Where the heavier nuclei go in HeH₅⁶⁺ as a piece of the simple cubic lattice

Sites 1–6 are fixed at (0,1,1), (1,0,0), (1,0,1), (1,1,1), (2,1,1) and (3,1,1), in units of 0.9. Arrangement I has He on 1; II has He on 2; III has He on 3; IV has He on 4; V has He on 5; VI has He on 6. The other sites hold protons. An electron in ℝ³ has H = −½Δ − Σ Zᵢ/rᵢ in atomic units, Zᵢ being the 6 charges and rᵢ its distances to them. How do I, II, III, IV, V and VI rank by the ground energy E, and by E + U with the nuclear repulsion U?

Bounds are rounded outwards (lower ones down, upper ones up). Differences and the percentage come from the printed bounds.

First, each one's point group, its repulsion, and the upper bound from an atomic orbital exp(−Zᵢrᵢ) on the best site:
I (C₁): U = 6/0.9 + 4/√1.62 + 3/√2.43 + 3/1.8 + 1/√4.05 + 1/√4.86 + 2/2.7 is in [15.0917, 15.0918]. Site 1 feels the potential 1/0.9 + 1/1.27 + 1/1.56 + 1/1.8 + 1/2.7 ≈ 3.47, and gives E ≤ −5.35.
II (C₁): U = 6/0.9 + 4/√1.62 + 4/√2.43 + 2/1.8 + 1/√4.05 + 2/√4.86 + 1/2.7 is in [15.2609, 15.2610]. Site 2 feels the potential 1/0.9 + 1/1.27 + 2/1.56 + 1/2.20 ≈ 3.64, and gives E ≤ −5.52.
III (C₁): U = 7/0.9 + 5/√1.62 + 2/√2.43 + 2/1.8 + 2/√4.05 + 1/√4.86 + 1/2.7 is in [15.9180, 15.9181]. Site 3 feels the potential 2/0.9 + 2/1.27 + 1/2.01 ≈ 4.29, and gives E ≤ −6.08.
IV (C₁): U = 8/0.9 + 4/√1.62 + 2/√2.43 + 3/1.8 + 1/√4.05 + 1/√4.86 + 1/2.7 is in [16.3021, 16.3022]. Site 4 feels the potential 3/0.9 + 1/1.27 + 1/1.8 ≈ 4.68, and gives E ≤ −6.40.
V (C₁): U = 7/0.9 + 4/√1.62 + 3/√2.43 + 3/1.8 + 1/√4.05 + 1/√4.86 + 1/2.7 is in [15.8325, 15.8326]. Site 5 feels the potential 2/0.9 + 1/1.27 + 1/1.56 + 1/1.8 ≈ 4.21, and gives E ≤ −6.01.
VI (C₁): U = 6/0.9 + 3/√1.62 + 2/√2.43 + 3/1.8 + 2/√4.05 + 2/√4.86 + 2/2.7 is in [14.6151, 14.6152]. Site 6 feels the potential 1/0.9 + 1/1.8 + 1/2.01 + 1/2.20 + 1/2.7 ≈ 2.99, and gives E ≤ −4.89.

By Lieb's monotonicity theorem, E can't fall if none of the 15 distances shrinks. No matching of equal nuclei does that for any two of I, II, III, IV, V and VI.

Write E = −k²/2. Relative to −½Δ + k²/2, each k/rᵢ has the eigenvalue 1/n on the nth shell of Sturmians (hydrogen orbitals with exponent k) about its site. Raising these to 1/(N+1) past shell N can only strengthen the attraction, and dropping them only weaken it, so finite matrices enclose E (Birman–Schwinger). The table has these enclosures, and how many of the 15 pairs they order.
N | I | II | III | IV | V | VI | by E | by E+U | time
2 | [−7.11, −4.43] | [−7.13, −4.50] | [−7.37, −4.81] | [−7.49, −4.93] | [−7.28, −4.61] | [−6.99, −4.03] | 0 | 0 | 0.2 s
4 | [−6.16, −5.75] | [−6.23, −5.85] | [−6.60, −6.19] | [−6.77, −6.38] | [−6.45, −6.10] | [−5.77, −5.41] | 7 | 6 | 0.4 s
6 | [−6.071, −5.972] | [−6.153, −6.067] | [−6.520, −6.425] | [−6.699, −6.606] | [−6.377, −6.288] | [−5.680, −5.602] | 14 | 13 | 1.3 s
8 | [−6.053, −6.011] | [−6.136, −6.099] | [−6.502, −6.461] | [−6.682, −6.642] | [−6.360, −6.320] | [−5.665, −5.632] | 15 | 15 | 7.2 s

With the best bounds above, the differences in E are III − IV in [0.140, 0.221], V − III in [0.101, 0.182], II − V in [0.184, 0.261], I − II in [0.046, 0.125] and VI − I in [0.346, 0.421]. So IV < III < V < II < I < VI. The widest enclosure is 4.3% of the least difference between IV and VI, 0.977. The differences in E + U are I − VI in [0.055, 0.131], II − I in [0.044, 0.124], III − II in [0.254, 0.333], V − III in [0.015, 0.097] and IV − V in [0.107, 0.188]. So VI < I < II < III < V < IV. III beats V although its nuclei repel more.